Casimir inequalities for the spin-(3/2, ½, ½, ½) Heisenberg AB₃ chain

Each cell n ∈ ℤ has spins aₙ, bₙ, cₙ and dₙ of lengths 3/2, ½, ½ and ½ (ħ = 1), and

H = Σₙ [aₙ·bₙ + aₙ·cₙ + aₙ·dₙ + bₙ·aₙ₊₁ + cₙ·aₙ₊₁ + dₙ·aₙ₊₁].

Bound the ground-state energy per cell, e, in exact rationals by adding angular momenta.

Bounds and percentage ranges are rounded outwards (lower ends down, upper ends up). The gap and percentages come from the printed bounds.

Averaged over n, let x = ⟨aₙ·bₙ + aₙ·cₙ + aₙ·dₙ + bₙ·aₙ₊₁ + cₙ·aₙ₊₁ + dₙ·aₙ₊₁⟩/6, so that e = 6x. A block here is two groups of spins, with one coupling inside each and one between them. The pairs in a group of total length A add up to [A(A + 1) − Σs(s + 1)]/2, and groups of lengths A ≥ B have a scalar product in [−B(A + 1), AB]. A block's lowest level, averaged over its images under the lattice's symmetries, is a linear inequality on the means, and a linear program combines these.

Single bonds give x ≥ −5/4, so e ≥ −15/2 = −7.5.

Blocks of three spins:
- b₁·(a₁ + a₂) ≥ −½×(3 + 1), so x ≥ −1 (the last optimum had −5/4).
Then e = 6x ≥ −6. An optimal point is x = −1. Such blocks of four, five or six gain nothing in x alone.

All two-group blocks of up to six among seven consecutive spins (ordered a₁, b₁, c₁, d₁, a₂, …), with 7 unknowns, stay at −6.

From above, take products of blocks in which two groups at full length are coupled to their least total spin. The projection theorem gives the moments, and a bond between blocks has their product. Periods of 1 and 2 cells were searched.
- Single spins, repeated every cell: point a₁ up and b₁, c₁, d₁ down. Then x = −3/4, so e ≤ −9/2 = −4.5.
- Pairs: nothing lower was found.
- Up to five spins, repeated every two cells: couple a₂ + a₃ (spin 3) with b₂ + c₂ + d₂ (spin 3/2) to total spin 3/2, pointing up, so that, for example, ⟨a₂·b₂⟩ = −1, ⟨aᶻ₂⟩ = 6/5 and ⟨bᶻ₂⟩ = −3/10; point b₁, c₁, d₁ down. Then x = (−6×3/5 − 6×1)/12 = −4/5, so e ≤ −24/5 = −4.8.

Numerically, locally translation-invariant density matrices on 9 spins certify e ≥ −5.798 (2 s for the best cluster tried), and a matrix-product state of bond dimension 32 certifies e ≤ −5.655 (0.8 s). The gap between the rational bounds −6 and −24/5 is 1.20, about 21% of |e| ≈ 5.655. By the numerical bounds, the rational lower bound's own error is 16 to 29% of that gap.

The matrix-product state has x = −0.943 (uncertified).